How much charge puts FHe¹⁰⁺'s 5gγ level at −2?

An electron in ℝ³ has H = −½Δ − λ(9/r_A + 2/r_B) in atomic units, with A and B fixed 1.5 apart. 5gγ is the lowest level with axial angular momentum 4. We enclose the coupling λ at which its energy is −2.

Bounds are rounded outwards (lower ones down, upper ones up), and the denominator ⟨P·WP⟩ is rounded down. Gaps come from the printed bounds.

Put ξ = (r_A+r_B)/1.5, η = (r_B−r_A)/1.5 and ψ = (x+iy)⁴e^(−1.5ξ)P(ξ,η), with AB along z. Times 2r_Ar_B, the equation becomes LP = λWP, with W = 16.5ξ + 10.5η ≥ 6 and
LP = −(ξ²−1)(P_ξξ − 3P_ξ) − 10ξ(P_ξ − 1.5P) − (1−η²)(P_ηη − 2.25P) + 10ηP_η.
L is symmetric for the weight [(ξ²−1)(1−η²)]⁴e^(−3ξ), under which ξ and η are independent, with ⟨ξ⟩ = 1317/392, ⟨ξ²⟩ = 2391/196, ⟨η²⟩ = 1/11, ⟨η⁴⟩ = 3/143, ⟨η⁶⟩ = 1/143 and ⟨η⁸⟩ = 7/2431.

λ is the lowest eigenvalue of this problem, and Temple's bound needs a floor ρ under the second. The values of 1/λ are the eigenvalues of the attraction relative to −½Δ + 2. For one charge Z they are (1/2)Z times 1/5 (once), 1/6, 1/7, …, from hydrogen's levels at m = 4. By Weyl's inequality, the sum's second is at most A's second plus B's first. So 1/λ₂ ≤ (9/2)(1/6) + (1)(1/5), and ρ = 20/19 will do. Adding the two top ones already gives λ ≥ 10/11.

L acts as
L(1) = 2.25 + 15ξ − 2.25η²,
L(η) = 12.25η + 15ξη − 2.25η³,
L(η²) = −2 + 24.25η² + 15ξη² − 2.25η⁴,
so P = 2 + 2η + η² has LP = 2.5 + 30ξ + 24.5η + 30ξη + 19.75η² + 15ξη² − 4.5η³ − 2.25η⁴ and WP = 33ξ + 21η + 33ξη + 21η² + 16.5ξη² + 10.5η³.
Then ⟨P·LP⟩/⟨P·WP⟩ ≈ 252.6782/271.7365, the mean, is between 0.92986 and 0.92987, so λ ≤ 0.92987. The residual f = LP − 0.93WP is
2.5 − 0.69ξ + 4.97η − 0.69ξη + 0.22η² − 0.345ξη² − 14.265η³ − 2.25η⁴.
Averaged over η, f² is about 6.8165 − 3.7721ξ + 0.56516ξ², and its exact coefficients give ⟨f²⟩ ≤ 1.04. The variance is at most ⟨f²/W⟩/⟨P·WP⟩, and W ≥ 6 puts that under 1.04/(6×271.7365) ≤ 0.000638. Temple's bound, mean − variance/(ρ − mean), is λ ≥ 0.92986 − 0.000638/(20/19 − 0.92987) ≥ 0.9246.

Goerisch's device recovers what W ≥ 6 wastes: for any polynomial w, ⟨f²/W⟩ ≤ 2⟨fw⟩ − ⟨Ww²⟩ + ⟨(f−Ww)²⟩/6. From 0.174 at w = 0, the best w of degrees (0,1) in ξ and η gives 0.160 (λ ≥ 0.92506), (1,2) gives 0.0891 (λ ≥ 0.92718), (1,4) gives 0.0286 (λ ≥ 0.92900), (2,6) gives 0.0207 (λ ≥ 0.92923) and (4,8) gives 0.0191 (λ ≥ 0.92928).

At w = 0, dropping any term but the 2 from 2 + 2η + η² leaves [0.618, 0.947] without 2η and [0.886, 0.932] without η².

Lehmann's method maximizes Temple's bound over all P of given degrees in ξ and η, still with ρ = 20/19. The small w has the same degrees as P, and the large w, which the gap refers to, one more in ξ and two more in η. Each row raises whichever degree turns out to help more.
degrees | λ ≥ (small w) | λ ≥ (large w) | λ ≤ | gap/λ | time
(0,0) | 0.685 | 0.911 | 0.946 | 3.8% | 1 ms
(0,1) | 0.9088 | 0.9267 | 0.9311 | 0.47% | 2 ms
(0,2) | 0.92578 | 0.92901 | 0.92984 | 0.089% | 3 ms
(1,2) | 0.92851 | 0.92937 | 0.92969 | 0.034% | 7 ms
(1,3) | 0.929382 | 0.929569 | 0.929635 | 0.0071% | 10 ms
(2,3) | 0.929541 | 0.929609 | 0.929629 | 0.0022% | 30 ms
(2,4) | 0.9295972 | 0.9296179 | 0.9296268 | 0.00096% | 50 ms
(3,4) | 0.9296197 | 0.9296243 | 0.9296263 | 0.00022% | 80 ms
(4,4) | 0.92962356 | 0.92962553 | 0.92962613 | 6.5×10⁻⁵% | 0.1 s

By scaling, charges 9 and 2 at the distance 1.5λ have the energy (−2)/λ². By the virial theorem, distance times energy falls as they part, so FHe¹⁰⁺ at 1.5 has 5gγ below (−2)/0.929627 ≤ −2.151.